Band bottom of a hexagonal array of dots and antidots with plane group p3

A particle in the infinite continuum has H = −∇²/(4π²) + V. The cell is spanned by two unit vectors 120° apart. With centres in fractional coordinates, V = −5 in discs of radius 0.14 centred at (1/2, 0.4), (0.6, 0.1) and (0.9, 1/2); V = 5 in a disc of radius 0.1 centred at (1/3, 2/3); and V = 0 elsewhere. Bound its least energy E₀.

Bounds are rounded outwards (lower ones down, upper ones up), and each term in a sum's upper bound is rounded up. Percentage widths come from the printed numbers.

The discs fill f = 3×π×0.14²/(√3/2) ≈ 0.2133 and π×0.1²/(√3/2) ≈ 0.03628 of the cell. So ⟨V⟩ ≈ −0.8851, its variance is σ² ≈ 5.456, and −5 ≤ E₀ ≤ −0.88. Wave vectors are listed in the reciprocal basis, so exp(2πi G·r) is periodic for integers G = (h, j), and |G|² = (4/3)[h² + hj + j²]. The ground state is periodic, and every wave but the constant has kinetic energy t = |G|² ≥ 4/3. Temple's bound fails, since 4/3 − 5 doesn't exceed ⟨V⟩. Capping all those t at 4/3 lowers H to 4/3 + V minus 4/3 times the projector on the constant. So E is a lower bound if 4/3 + V − E is positive, with harmonic mean at least 4/3. At E = −4.02 that mean is 1/(0.2133/(4/3 − 0.98) + 0.03628/(4/3 + 9.02) + 0.75042/(4/3 + 4.02)) ≈ 1.338.

The Fourier coefficients are V(G) = Σ V f F S, where F = 2J₁(x)/x at x = 2π|G| × radius, and S is the mean of exp(−2πi G·r) over the centres. Let w sum |V(G)|² over a set of equivalent G, so that by Parseval the w total σ². Off the constant, H ≥ t − 5, so by the Schur complement any E below −11/3 with Σ w/(t − 5 − E) ≤ ⟨V⟩ − E is a lower bound. Try E = −4.32, with F and w calculated from unrounded values:

G | count | t | x | F | S | w | w/(t − 0.68) ≤
(1, 0) | 6 | 4/3 | 1.02, 0.73 | 0.876, 0.936 | −0.333 + 0.392i, −0.5 − 0.866i | 1.8891 | 2.892
(1, 1) | 6 | 4 | 1.76, 1.26 | 0.660, 0.815 | −0.103 + 0.317i, 1 | 0.59002 | 0.178
(2, 0) | 6 | 16/3 | 2.03, 1.45 | 0.566, 0.759 | 0.539, −0.5 + 0.866i | 1.0175 | 0.219
(1, 2) | 6 | 28/3 | 2.69, 1.92 | 0.332, 0.605 | 0.270 + 0.196i, −0.5 + 0.866i | 0.1394 | 0.017
(2, 1) | 6 | 28/3 | 2.69, 1.92 | 0.332, 0.605 | −0.476 − 0.830i, −0.5 − 0.866i | 0.31327 | 0.037
(3, 0) | 6 | 12 | 3.05, 2.18 | 0.211, 0.514 | −0.333 + 0.634i, 1 | 0.29165 | 0.026
(2, 2) | 6 | 16 | 3.52, 2.51 | 0.074, 0.393 | −0.064 + 0.438i, 1 | 0.04201 | 0.003
(1, 3) | 6 | 52/3 | 3.66, 2.62 | 0.038, 0.357 | −0.103 + 0.317i, −0.5 − 0.866i | 0.03319 | 0.002
(3, 1) | 6 | 52/3 | 3.66, 2.62 | 0.038, 0.357 | 0.642 + 0.075i, −0.5 + 0.866i | 0.03726 | 0.003

The remaining 1.10, or 20% of σ², has t ≥ 64/3 and adds at most 0.054. The total, 3.431, is under ⟨V⟩ − E ≥ 3.434, so E₀ ≥ −4.32, which is worse than −4.02.

Now keep all waves below t = Λ, and write [g] for a function's matrix in them. Schur's bound subtracts ([V²] − [V]²)/(Λ − 5 − E) from [V]. Capping the kinetic energy at Λ replaces [V] by [1/(Λ + V − E)]⁻¹ − Λ + E, since a positive g is at least [1/g]⁻¹. Either way, E is a lower bound if t plus that matrix has no eigenvalue below E.

waves | Λ | Ritz (upper) | Schur | capped | width/(⟨V⟩ − E₀) | time
1 | 4/3 | −0.88 | −5.00 | −4.02 | 194% | 4 ms
7 | 4 | −1.93 | −3.97 | −3.20 | 78% | 5 ms
19 | 28/3 | −2.18 | −2.89 | −2.68 | 31% | 6 ms
73 | 28 | −2.482 | −2.541 | −2.537 | 3.4% | 22 ms
199 | 76 | −2.500 | −2.512 | −2.512 | 0.74% | 0.2 s
595 | 676/3 | −2.5037 | −2.5059 | −2.5059 | 0.14% | 2.3 s

So −2.5059 ≤ E₀ ≤ −2.5037. From 73 waves on, the width falls about as Λ^−1.5. The Ritz state has kinetic energy 1.0, and 71% and 0.063% of its weight in the two sets of discs, which fill 21% and 3.6%.

Second-order perturbation theory has Σw/t ≈ 1.4168 + 0.1475 + 0.1908 + 0.0149 + 0.0336 + 0.0243 + 0.0026 + 0.0019 + 0.0021, plus at most 0.052. Its energy, in [−2.78, −2.71], is provably too low.

At other strengths:

V scaled by | ⟨V⟩ | capped, one wave | E₀ from 199 waves
−1 | 0.89 | −3.73 | [−0.893, −0.878]
0.25 | −0.22 | −0.55 | [−0.345, −0.343]
1 | −0.89 | −4.02 | [−2.512, −2.500]
4 | −3.54 | −18.97 | [−15.518, −15.439]